13 particles with the inverse-cube repulsion 1/r³ in a periodic 2D cell

13 identical classical particles lie in a periodic cell of area 13, which is a square. They and their images interact by v(r) = 1/r³. Enclose e₀, the least value of the energy per particle e.

Bounds, including those on the frustration, are rounded outwards (lower ones down, upper ones up). Gaps come from the printed bounds.

The edges are 3.606, 3.606, and the wave exp(2πik·x) with indices (n₁ n₂) has k² = q/13, where q = n₁² + n₂². Take Ewald's split v = s + w with s = ∫ exp(−τr²) τ^(1/2) dτ/Γ(3/2) over τ > π, and let a hat denote the Fourier transform. Then e = b + ½ Σ s(r) + ½ Σ m ŵ(k). The first sum is over a particle's partners and images, averaged over particles, and the second over k ≠ 0, with m = |Σ exp(2πik·x)|²/169. The constant is b = [ŵ(0) − w(0)]/2 = 4.18879. Both sums are nonnegative, so e₀ ≥ 4.188.

A Bravais lattice fits if its reciprocal basis has integer indices with determinant ±13. The best found are:
basis | q | first three r (partners) | ½ Σ s | ½ Σ m ŵ | e, at most
(3 2) (2 −3) | 13, 13 | 1 (4), 1.414 (4), 2 (4) | 0.20125 | 0.12677 | 4.5169
(1 3) (4 −1) | 10, 17 | 0.877 (2), 1.144 (2), 1.387 (2) | 0.305 | 0.177 | 4.671
(1 2) (5 −3) | 5, 34 | 0.62 (2), 1.24 (2), 1.617 (2) | 2.07 | 0.82 | 7.08
(1 1) (7 −6) | 2, 85 | 0.392 (2), 0.784 (2), 1.177 (2) | 14.01 | 3.02 | 21.3
The best of 304 numerical descents is lower by 0.0050. A particle's nearest partners average 1.23 at 0.96–0.97, 0.62 at 0.99, 0.62 at 1.01, 0.92 at 1.04–1.05, 1.23 at 1.12 and 0.62 at 1.30, and its verified energy gives e₀ ≤ 4.5119.

Following Delsarte and Yudin, move a function g(x) = Σ g_k cos(2πk·x)/13 from the first sum to the second. Both stay nonnegative if g lies below s summed over images and g_k ≥ −ŵ(k), and the bound rises by [g₀ − g(0)]/2. Linear programs find g, and Taylor bounds on boxes prove the inequality. Gaps are relative to the 0.323 between b and the upper bound. Unused waves have g_k = 0, so their ½ Σ m ŵ is dropped, which is listed for the best trial on the same scale. The relaxed (dual) optimum can give an unused wave an impossible m ≤ −0.002, and the first with k² < 5.5 is named.
q up to | waves | lower bound | gap | dropped | violated | seconds
4 | 12 | 4.230 | 87% | 39% | m(2 1) = −0.23 | 0.1
8 | 24 | 4.337 | 54% | 38% | m(3 0) = −0.34 | 0.06
13 | 44 | 4.400 | 35% | 5.6% | m(4 2) = −0.11 | 0.2
29 | 96 | 4.4602 | 16% | under 0.1% | m(5 3) = −0.19 | 0.3
41 | 136 | 4.4623 | 15% | under 0.1% | m(6 5) = −0.026 | 0.2
65 | 212 | 4.4623 | 15% | under 0.1% | – | 0.1
So 4.4623 ≤ e₀ ≤ 4.5119.

Some waves of the best certificate, with m averaged over those related by symmetry (uncertified; 0 means zero within the solvers' tolerance):
indices | number | q | k | ŵ | ŵ + g_k | m, relaxed | m, trial
(1 0) | 4 | 1 | 0.277 | 4.54 | 5.15 | 0 | 4×10⁻⁵
(1 1) | 4 | 2 | 0.392 | 2.71 | 3.11 | 0 | 0.00037
(2 0) | 4 | 4 | 0.555 | 1.18 | 1.31 | 0 | 2×10⁻⁵
(2 1) | 8 | 5 | 0.620 | 0.814 | 0.865 | 0 | 0.00068
(2 2) | 4 | 8 | 0.784 | 0.293 | 0.218 | 0 | 4×10⁻⁵
(3 0) | 4 | 9 | 0.832 | 0.212 | 0.138 | 0 | 0.0087
(3 1) | 8 | 10 | 0.877 | 0.155 | 0.0666 | 0 | 0.0078
(3 2) | 8 | 13 | 1.000 | 0.0618 | 0 | 0.28 | 0.39
(4 0) | 4 | 16 | 1.109 | 0.0256 | 0 | 0.29 | 0.12
(4 1) | 8 | 17 | 1.144 | 0.0191 | 0 | 0.24 | 0.099
(3 3) | 4 | 18 | 1.177 | 0.0144 | 0 | 0.21 | 0.015
(4 2) | 8 | 20 | 1.240 | 0.00815 | 0.0022 | 0 | 0.084
(5 1) | 8 | 26 | 1.414 | 0.00154 | 0.014 | 0 | 0.21
Over all waves, and from unrounded values, the trial's ½ Σ (ŵ + g_k) m is 46% of the gap, with 23% from (5 1), and its pairs' s − g is the rest.

The infinite triangular crystal has e = 4.4464. This cell provably frustrates it, by between 0.015 and 0.066 per particle.